Testing second-order perturbation theory for a quartic single well

(a) A particle on the line has H = −d²/dx² + V with V = x⁴/2 + x² + 4x/5 (ħ²/2m = 1). E₀ is its lowest energy. Let C be the energy through second order in P = x⁴/2 + 4x/5. First order is too high and the second-order term is negative, which suggests E₀ ≥ C. Prove or refute this.
(b) As in (a), with V = x⁴/2 + x² + 2x and P = x⁴/2 + 2x.

Bounds are rounded outwards (lower ones down, upper ones up), and in the proof C is rounded towards E₀. Gaps and percentages come from the rounded numbers as printed.

(a) Without P the state is φ = e^(−x²/2), at energy 1. Averaging over the normalized φ², x is Gaussian with mean 0 and variance 1/2, so ⟨x⟩ = 0, ⟨x²⟩ = 1/2, ⟨x³⟩ = 0, ⟨x⁴⟩ = 3/4, ⟨x⁵⟩ = 0, ⟨x⁶⟩ = 15/8 and ⟨x⁸⟩ = 105/16. Then the first order is ⟨x⁴/2 + 4x/5⟩ = 3/8. The correction gφ solves −g″ + 2xg′ = −x⁴/2 − 4x/5 + 3/8, and matching powers gives g = −x⁴/16 − 3x²/16 − 2x/5. The second order is
  ⟨g(P − 3/8)⟩ = ⟨−x⁸/32 − 3x⁶/32 − x⁵/4 + 3x⁴/128 − 3x³/20 − 799x²/3200 + 3x/20⟩ = −105/512 − 45/256 + 9/512 − 799/6400 = −781/1600
so C = 1 + 3/8 − 781/1600 = 1419/1600 < 0.887.

For real W(x), integrating ‖ψ′ + Wψ‖² by parts gives H = A†A + U, with A = d/dx + W and U = V + W′ − W². As A†A ≥ 0, E₀ ≥ inf U, and a number lies under U if the difference can be written with no negative term. With W = bx + a, U = x⁴/2 + (1 − b²)x² + (4/5 − 2ab)x + b − a², and inf U is largest near a = 0.328 and b = 1.22. For W = 7x/6 + 1/3,
  W′ = 7/6 and W² = 49x²/36 + 7x/9 + 1/9
  U = x⁴/2 − 13x²/36 + x/45 + 19/18
  U − 29/30 = x⁴/2 − 13x²/36 + x/45 + 4/45 = (1/2)(x² − 2/5)² + (1/72)(x + 4/5)² + x²/40 ≥ 0
so E₀ ≥ 29/30 > 0.966. That exceeds C, so the claim is true here.

Upper bound. The mean energy of any trial state is at least E₀. Take ψ = φ = e^(−3(x + 1/5)²/4), so that ψ′/φ = −3x/2 − 3/10. Averaging over the normalized φ², x is Gaussian with mean −1/5 and variance 1/3, so ⟨x⟩ = −1/5, ⟨x²⟩ = 28/75 and ⟨x⁴⟩ = 778/1875. Then
  kinetic = ⟨9x²/4 + 9x/10 + 9/100⟩ = 21/25 − 9/50 + 9/100 = 3/4
  potential = ⟨x⁴/2 + x² + 4x/5⟩ = 389/1875 + 28/75 − 4/25 = 263/625
and E₀ ≤ 3/4 + 263/625 = 2927/2500 < 1.171.

So 0.966 ≤ E₀ ≤ 1.171, a gap of 16% of the zero-point energy (1.31). Numerically (uncertified) E₀ ≈ 1.1616. On the same scale the lower bound misses it by 15%, and the upper by 0.72%. C ≈ 0.8869 lies below the numerical E₀ by 21% of that scale.

(b) Without P the state is φ = e^(−x²/2), at energy 1. Averaging over the normalized φ², x is Gaussian with mean 0 and variance 1/2, so ⟨x⟩ = 0, ⟨x²⟩ = 1/2, ⟨x³⟩ = 0, ⟨x⁴⟩ = 3/4, ⟨x⁵⟩ = 0, ⟨x⁶⟩ = 15/8 and ⟨x⁸⟩ = 105/16. Then the first order is ⟨x⁴/2 + 2x⟩ = 3/8. The correction gφ solves −g″ + 2xg′ = −x⁴/2 − 2x + 3/8, and matching powers gives g = −x⁴/16 − 3x²/16 − x. The second order is
  ⟨g(P − 3/8)⟩ = ⟨−x⁸/32 − 3x⁶/32 − 5x⁵/8 + 3x⁴/128 − 3x³/8 − 247x²/128 + 3x/8⟩ = −105/512 − 45/256 + 9/512 − 247/256 = −85/64
so C = 1 + 3/8 − 85/64 = 3/64 < 0.05.

With W = bx + a, U = x⁴/2 + (1 − b²)x² + (2 − 2ab)x + b − a², and inf U is largest near a = 0.763 and b = 1.31. For W = 4x/3 + 2/3,
  W′ = 4/3 and W² = 16x²/9 + 16x/9 + 4/9
  U = x⁴/2 − 7x²/9 + 2x/9 + 8/9
  U − 1/3 = x⁴/2 − 7x²/9 + 2x/9 + 5/9 = (1/2)(x² − 1)² + (2/9)(x + 1/2)² ≥ 0
so E₀ ≥ 1/3 > 0.33. That exceeds C, so the claim is true here.

Upper bound. Take ψ = φ = e^(−7(x + 1/2)²/8), so that ψ′/φ = −7x/4 − 7/8. Averaging over the normalized φ², x is Gaussian with mean −1/2 and variance 2/7, so ⟨x⟩ = −1/2, ⟨x²⟩ = 15/28 and ⟨x⁴⟩ = 577/784. Then
  kinetic = ⟨49x²/16 + 49x/16 + 49/64⟩ = 105/64 − 49/32 + 49/64 = 7/8
  potential = ⟨x⁴/2 + x² + 2x⟩ = 577/1568 + 15/28 − 1 = −151/1568
and E₀ ≤ 7/8 − 151/1568 = 1221/1568 < 0.78.

So 0.33 ≤ E₀ ≤ 0.78, a gap of 29% of the zero-point energy (1.55). Numerically (uncertified) E₀ ≈ 0.755. On the same scale the lower bound misses it by 27%, and the upper by 1.6%. C ≈ 0.047 lies below the numerical E₀ by 46% of that scale.